Band bottom of a hexagonal array of quantum dots with space group P3₂

A particle in the infinite continuum has H = −∇²/(4π²) + V. The cell is spanned by two unit vectors 120° apart and a perpendicular one of length 1.6. With centres in fractional coordinates, V = −0.5 in balls of radius 0.17 centred at (0, 0.1, 13/15), (0.1, 0, 0.2) and (0.9, 0.9, 8/15); V = −0.5 in balls of radius 0.12 centred at (1/3, 2/3, 0), (1/3, 2/3, 1/3) and (1/3, 2/3, 2/3); and V = 0 elsewhere. Bound its least energy E₀.

Bounds are rounded outwards (lower ones down, upper ones up), and each term in a sum's upper bound is rounded up. Percentage widths come from the printed numbers.

The balls fill f = 3×(4π/3)×0.17³/(1.6×√3/2) ≈ 0.044556 and 3×(4π/3)×0.12³/(1.6×√3/2) ≈ 0.0156712 of the cell. So ⟨V⟩ ≈ −0.0301136, its variance is σ² ≈ 0.01415, and −0.5 ≤ E₀ ≤ −0.03011. Wave vectors are listed in the reciprocal basis, so exp(2πi G·r) is periodic for integers G = (h, j, l), and |G|² = (4/3)[h² + hj + j² + (75/256)l²]. The ground state is periodic, and every wave but the constant has kinetic energy t = |G|² ≥ 0.390625. Temple's bound fails, since 0.390625 − 0.5 doesn't exceed ⟨V⟩. Capping all those t at 0.390625 lowers H to 0.390625 + V minus 0.390625 times the projector on the constant. So E is a lower bound if 0.390625 + V − E is positive, with harmonic mean at least 0.390625. At E = −0.17616 that mean is 1/(0.044556/0.066785 + 0.0156712/0.066785 + 0.9397728/0.566785) ≈ 0.390643.

The Fourier coefficients are V(G) = Σ V f F S, where F = 3(sin x − x cos x)/x³ at x = 2π|G| × radius, and S is the mean of exp(−2πi G·r) over the centres. Let w sum |V(G)|² over a set of equivalent G, so that by Parseval the w total σ². Among the first shells, it vanishes for (0, 0, 1) and (0, 0, 2). Off the constant, H ≥ t − 0.5, so by the Schur complement any E below −0.109375 with Σ w/(t − 0.5 − E) ≤ ⟨V⟩ − E is a lower bound. Try E = −0.10938, with F and w calculated from unrounded values:

G | count | t | x | F | S | w | w/(t − 0.39062) ≤
(1, 0, 0) | 6 | 4/3 | 1.23, 0.87 | 0.856, 0.926 | 0.873, −0.5 − 0.866i | 0.0012528 | 0.001329
(1, 0, 1) | 6 | 331/192 | 1.40, 0.99 | 0.817, 0.905 | −0.184 − 0.205i, 0 | 0.000151 | 0.000114
(0, 1, 1) | 6 | 331/192 | 1.40, 0.99 | 0.817, 0.905 | 0.125 − 0.383i, 0 | 0.0003226 | 0.000242
(1, 0, 2) | 6 | 139/48 | 1.82, 1.28 | 0.706, 0.845 | −0.042 + 0.401i, 0 | 0.000241 | 0.000097
(0, 1, 2) | 6 | 139/48 | 1.82, 1.28 | 0.706, 0.845 | 0.223 + 0.162i, 0 | 0.000113 | 0.000046
(0, 0, 3) | 2 | 225/64 | 2.00, 1.41 | 0.652, 0.814 | −0.809 + 0.588i, 1 | 0.000204 | 0.000066

The remaining 0.011866, or 84% of σ², has t ≥ 4 and adds at most 0.003288. The total, 0.005182, is under ⟨V⟩ − E ≥ 0.079266, so E₀ ≥ −0.10938, which beats −0.17616.

Now keep all waves below t = Λ, and write [g] for a function's matrix in them. Schur's bound subtracts ([V²] − [V]²)/(Λ − 0.5 − E) from [V]. Capping the kinetic energy at Λ replaces [V] by [1/(Λ + V − E)]⁻¹ − Λ + E, since a positive g is at least [1/g]⁻¹. Either way, E is a lower bound if t plus that matrix has no eigenvalue below E.

waves | Λ | Ritz (upper) | Schur | capped | width/(⟨V⟩ − E₀) | time
1 | 0.391 | −0.03 | −0.20 | −0.18 | 4708% | 7 ms
23 | 2.90 | −0.0313 | −0.0370 | −0.0368 | 173% | 9 ms
43 | 4.39 | −0.0319 | −0.0350 | −0.0349 | 94% | 15 ms
135 | 8.85 | −0.03300 | −0.03382 | −0.03380 | 25% | 61 ms
391 | 52/3 | −0.03326 | −0.03351 | −0.03351 | 7.8% | 0.6 s
989 | 31.1 | −0.03330 | −0.03341 | −0.03341 | 3.5% | 8.8 s

So −0.03341 ≤ E₀ ≤ −0.03330. The table's percentages take ⟨V⟩ − E₀ as 0.0031864. From 135 waves on, the width falls about as Λ^−1.6. The Ritz state has kinetic energy 0.0035, and 5.6% and 1.7% of its weight in the two sets of balls, which fill 4.5% and 1.6%.

Second-order perturbation theory has Σw/t ≈ 0.000940 + 0.000088 + 0.000187 + 0.000083 + 0.000039 + 0.000058, plus at most 0.002967. Its energy, in [−0.03448, −0.03150], isn't placed on either side of E₀ by these bounds.

At other strengths:

V scaled by | ⟨V⟩ | capped, one wave | E₀ from 391 waves
−1 | 0.03011 | 0.01340 | [0.02733, 0.02752]
0.25 | −0.00753 | −0.01065 | [−0.007725, −0.007710]
1 | −0.03011 | −0.17616 | [−0.03351, −0.03326]
4 | −0.12045 | −1.63810 | [−0.1997, −0.1932]